Order of two Bloch levels at k = (0, 1) in a centred rectangular lattice with plane group c2mm

A particle in the infinite continuum has H = −∇² + V, with

V = −C₁ − 0.3 C₂
C₁ = cos x cos y
C₂ = cos 2x

The coordinates are the phases bᵢ·r of the conventional cell's reciprocal basis, so ∇² = ∂x² + 0.5∂y², with energies in units of ħ²b₁²/2m. Reciprocal vectors G = (h, j) have integer entries with h + j even, and |G|² = h² + 0.5j².

At Bloch vector k = (0, 1), sector A is even under (x, y) → (−x, y), and odd under (x, −y). Sector B is even under (−x, y) and (−x, −y). Bound their lowest levels, E_A and E_B, and Δ = E_B − E_A.

Bounds are rounded outwards (lower ones down, upper ones up). Percentages, and bounds on Δ for this V, come from the printed numbers.

Term by term, V ≥ v = −(1×1 + 0.3×1) = −1.3.

Sector A has symmetrized waves of kinetic energy 0.5, 3, 4.5, …, of which six are needed.

function | kinetic energy t | mean square
f₁ = sin y | 0.5 | 1/2
f₂ = cos x sin 2y | 3 | 1/4
f₃ = cos 2x sin y | 4.5 | 1/4
f₄ = sin 3y | 4.5 | 1/2
f₅ = cos 2x sin 3y | 8.5 | 1/4
f₆ = cos 3x sin 2y | 11 | 1/4

C₁f₁ = (1/2) f₂
C₂f₁ = f₃
Vf₁ = −0.5 f₂ − 0.3 f₃
C₁f₂ = (1/4) f₁ + (1/4) f₃ + (1/4) f₄ + (1/4) f₅
C₂f₂ = (1/2) f₂ + (1/2) f₆
Vf₂ = −0.25 f₁ − 0.15 f₂ − 0.25 f₃ − 0.25 f₄ − 0.25 f₅ − 0.15 f₆

So f₁ has energy θ = 0.5, and squared couplings (after normalization) w₂ = 0.5²/2 = 0.125 and w₃ = 0.3²/2 = 0.045. Orthogonal to f₁ and f₂, H ≥ t + v ≥ 4.5 − 1.3 = 3.2. So E = 0.424 is a lower bound if the Schur complement of H − E on f₁ and f₂ is nonnegative. Each other function lowers that by at most the product of its couplings over t + v − E, which leaves 1/2 × [[a, b], [b, c]], with
a = 0.076 − 0.045/2.776 ≥ 0.0597
c = 1.213 − 0.09375/2.776 − 0.03125/6.776 − 0.01125/9.276 ≥ 1.1734
|b| = |−0.25 − 0.0375/2.776| ≤ 0.2636
As a > 0 and ac ≥ b², E_A ≥ 0.424. From above, f₁ + u f₂ has energy (0.5 − 0.5 u + 1.425 u²)/(1 + 0.5 u²), and u = 0.21 gives E_A ≤ 0.448.

Sector B starts at t = 0.5, 1, 3, …, of which five are needed.

function | t | mean square
g₁ = cos y | 0.5 | 1/2
g₂ = cos x | 1 | 1/2
g₃ = cos x cos 2y | 3 | 1/4
g₄ = cos 2x cos y | 4.5 | 1/4
g₅ = cos 3x | 9 | 1/2

C₁g₁ = (1/2) g₂ + (1/2) g₃
C₂g₁ = g₄
Vg₁ = −0.5 g₂ − 0.5 g₃ − 0.3 g₄
C₁g₂ = (1/2) g₁ + (1/2) g₄
C₂g₂ = (1/2) g₂ + (1/2) g₅
Vg₂ = −0.5 g₁ − 0.15 g₂ − 0.5 g₄ − 0.15 g₅

Here θ = 0.5, and w₂ = 0.5² = 0.25, w₃ = 0.5²/2 = 0.125 and w₄ = 0.3²/2 = 0.045. Keeping g₁ and g₂, with E = 0.04 below 3 − 1.3:
a = 0.46 − 0.125/1.66 − 0.045/3.16 ≥ 0.37
c = 0.81 − 0.125/3.16 − 0.0225/7.66 ≥ 0.767
|b| = |−0.5 − 0.075/3.16| ≤ 0.524
As a > 0 and ac ≥ b², E_B ≥ 0.04. From above, g₁ + u g₂ has energy (0.5 − u + 0.85 u²)/(1 + u²), and u = 0.71 gives E_B ≤ 0.15.

So far −0.408 ≤ Δ ≤ −0.274, which already puts B lower. Now let P project on a sector's n functions of least kinetic energy, listed above or not. Ritz's upper bound ignores the rest. Schur's lower bound keeps the couplings to them, but lowers V to −1.3 among them. Aronszajn's lowers W = V + 1.3 ≥ 0 to WP(PWP)⁻¹PW, and also bounds the second level, which Temple's inequality needs.

sector | n | Ritz (upper) | Schur | Aronszajn | Temple | (upper − best lower)/splitting | time
A | 1 | 0.50 | 0.38 | 0.39 | 0.37 | 31% | 3 ms
A | 4 | 0.43228 | 0.43185 | 0.43186 | 0.43089 | 0.12% | 2 ms
A | 10 | 0.43190511 | 0.43190478 | 0.43190479 | 0.43190274 | 9.0×10⁻⁵% | 3 ms
B | 1 | 0.50 | −0.56 | −0.40 | −2.43 | 253% | 3 ms
B | 3 | 0.115 | 0.061 | 0.067 | −0.046 | 13% | 3 ms
B | 8 | 0.07618 | 0.07597 | 0.07598 | 0.07434 | 0.056% | 3 ms
B | 19 | 0.07599668 | 0.07599667 | 0.07599666 | 0.07599662 | 2.8×10⁻⁶% | 3 ms

Hence −0.35590844 ≤ Δ ≤ −0.35590811, and B is lower. Among all the levels at this k (uncertified), E_A is band 2 and E_B is band 1.

First-order perturbation theory gives Δ = 0, missing the splitting. Second order gives 0.5 − 0.125/2.5 − 0.045/4 ≈ 0.4388 for A, which is provably too high, by about 1.9% of |Δ|. For B it gives 0.5 − 0.25/0.5 − 0.125/2.5 − 0.045/4 ≈ −0.0613, which is provably too low, by about 39% of |Δ|.

By Hellmann–Feynman, ⟨C⟩ is a level's slope in that term's amplitude. Every term has mean 0 in f₁ and g₁. The means in the converged states are uncertified, and the last column is proved.

term | mean in state A | in state B | Δ without the term
C₁ | 0.11 | 0.57 | [−0.000001, 0.000001]
C₂ | 0.10 | 0.28 | [−0.302, −0.301]